Ground state of a quantum graph with three independent loops and four Dirichlet ends

The wires are AB, AC, BE, BK, DF, DG, FH, FI, GL, HI, IL, KM, HO, JO, LO of length 1; BD, GJ, JK, AO of length 2. On each, the Hamiltonian is −d²/dx². At an end marked O, ψ = 0. At the vertices A to M, ψ is continuous and its outgoing slopes add up to zero. Bound the lowest level λ₁.

Bounds are rounded outwards (lower ones down, upper ones up), and the tabulated energies are rounded up. Gaps come from the printed bounds.

The total length is 23, and cutting AC, BE or KM would isolate a part from O, so rearrangement onto an interval with one free end gives λ₁ ≥ π²/2116 ≥ 0.00466.

The torsion function w solves −w″ = 1. Its vertex values, named after the vertices, obey Σ(own − neighbour's)/ℓ = Σℓ/2, summed over a vertex's wires, of lengths ℓ:

5A − 2B − 2C = 4
−2A + 7B − D − 2E − 2K = 5
−2A + 2C = 1
−B + 5D − 2F − 2G = 4
−2B + 2E = 1
−2D + 6F − 2H − 2I = 3
−2D + 5G − J − 2L = 4
−2F + 6H − 2I = 3
−2F − 2H + 6I − 2L = 3
−G + 4J − K = 5
−2B − J + 5K − 2M = 4
−2G − 2I + 6L = 3
−2K + 2M = 1

So (A, B, C, D, E, F, G, H, I, J, K, L, M) = (3958, 4832, 4179, 3944, 5053, 3202, 3358, 2216, 2783, 2598, 4824, 2268, 5045)/442.

wire | ℓ | w, with x from the first end | maximum | ∫w | ∫w²
AB | 1 | 1979/221 + 1095x/442 − x²/2 | 10.93 at B | 10.03 | 100.9
AC | 1 | 1979/221 + x − x²/2 | 9.455 at C | 9.29 | 86.3
BD | 2 | 2416/221 − x/221 − x²/2 | 10.93 at B | 20.52 | 211.3
BE | 1 | 2416/221 + x − x²/2 | 11.432 at E | 11.27 | 126.9
BK | 1 | 2416/221 + 213x/442 − x²/2 | 11.05 at x = 213/442 | 11.01 | 121.1
DF | 1 | 116/13 − 521x/442 − x²/2 | 116/13 at D | 8.17 | 66.9
DG | 1 | 116/13 − 365x/442 − x²/2 | 116/13 at D | 8.34 | 69.8
FH | 1 | 1601/221 − 45x/26 − x²/2 | 7.244 at F | 6.21 | 39.0
FI | 1 | 1601/221 − 99x/221 − x²/2 | 7.244 at F | 6.85 | 47.0
GJ | 2 | 1679/221 + 31x/221 − x²/2 | 7.607 at x = 31/221 | 14.14 | 100.5
GL | 1 | 1679/221 − 869x/442 − x²/2 | 7.597 at G | 6.45 | 42.1
HI | 1 | 1108/221 + 394x/221 − x²/2 | 6.296 at I | 5.74 | 33.1
IL | 1 | 2783/442 − 147x/221 − x²/2 | 6.296 at I | 5.80 | 33.7
JK | 2 | 1299/221 + 1555x/442 − x²/2 | 10.91 at K | 17.46 | 156.7
KM | 1 | 2412/221 + x − x²/2 | 11.41 at M | 11.25 | 126.5
AO | 2 | 1979/221 − 1537x/442 − x²/2 | 8.955 at A | 9.62 | 59.7
HO | 1 | 1108/221 − 1995x/442 − x²/2 | 5.014 at H | 2.59 | 8.8
JO | 1 | 1299/221 − 2377x/442 − x²/2 | 5.878 at J | 3.02 | 12.0
LO | 1 | 1134/221 − 2047x/442 − x²/2 | 5.131 at L | 2.65 | 9.2

For a positive function, the least value of −w″/w is a lower bound (Barta), so λ₁ ≥ 1/max w ≥ 0.08747. As a trial state, w gives λ₁ ≤ ∫w/∫w² ≈ 170.4/1452, at most 0.1174.

Grounding one more vertex (ψ = 0 there) gives a lowest level of at most λ₂. The new torsion function peaks at 7.055 for A, 4.688 for B, 8.930 for C, 7.696 for D, 6.837 for E, 9.423 for F, 8.640 for G, 10.34 for H, 9.997 for I, 8.892 for J, 5.885 for K, 10.02 for L and 7.457 for M. With B grounded it has A = 5/3, C = 13/6, D = 2636/587, E = 1/2, F = 2711/587, G = 2705/587, H = 2052/587, I = 5129/1174, J = 1805/587, K = 1580/587, L = 2050/587, M = 3747/1174 and peaks on DF, so Barta gives λ₂ ≥ 0.213.

With more digits, the energy of w is 170.399/1451.60 ≈ 0.117387, and its variance is 23/1451.60 − 0.117387² ≈ 0.002065. Temple's bound is 0.117387 − 0.002065/(0.213 − 0.117387), so λ₁ ≥ 0.0957, above Barta's 0.08747. Each further step solves −v″ = w and replaces w by v. The table gives its energy and variance, and Temple's bound both with λ₂ ≥ 0.213 and with λ₂ ≥ 0.321, which an exact count of levels proves.

step | upper | variance | lower, with 0.213 | with 0.321 | smaller gap/upper | time so far
1 | 0.1174 | 0.002065 | 0.0957 | 0.1072 | 8.7% | <1 ms
2 | 0.11475 | 6.61×10⁻⁵ | 0.11407 | 0.11442 | 0.29% | 3 ms
3 | 0.1144884 | 7.6×10⁻⁶ | 0.114411 | 0.114451 | 0.033% | 6 ms
4 | 0.11445671 | 9.5×10⁻⁷ | 0.1144470 | 0.1144521 | 0.0040% | 9 ms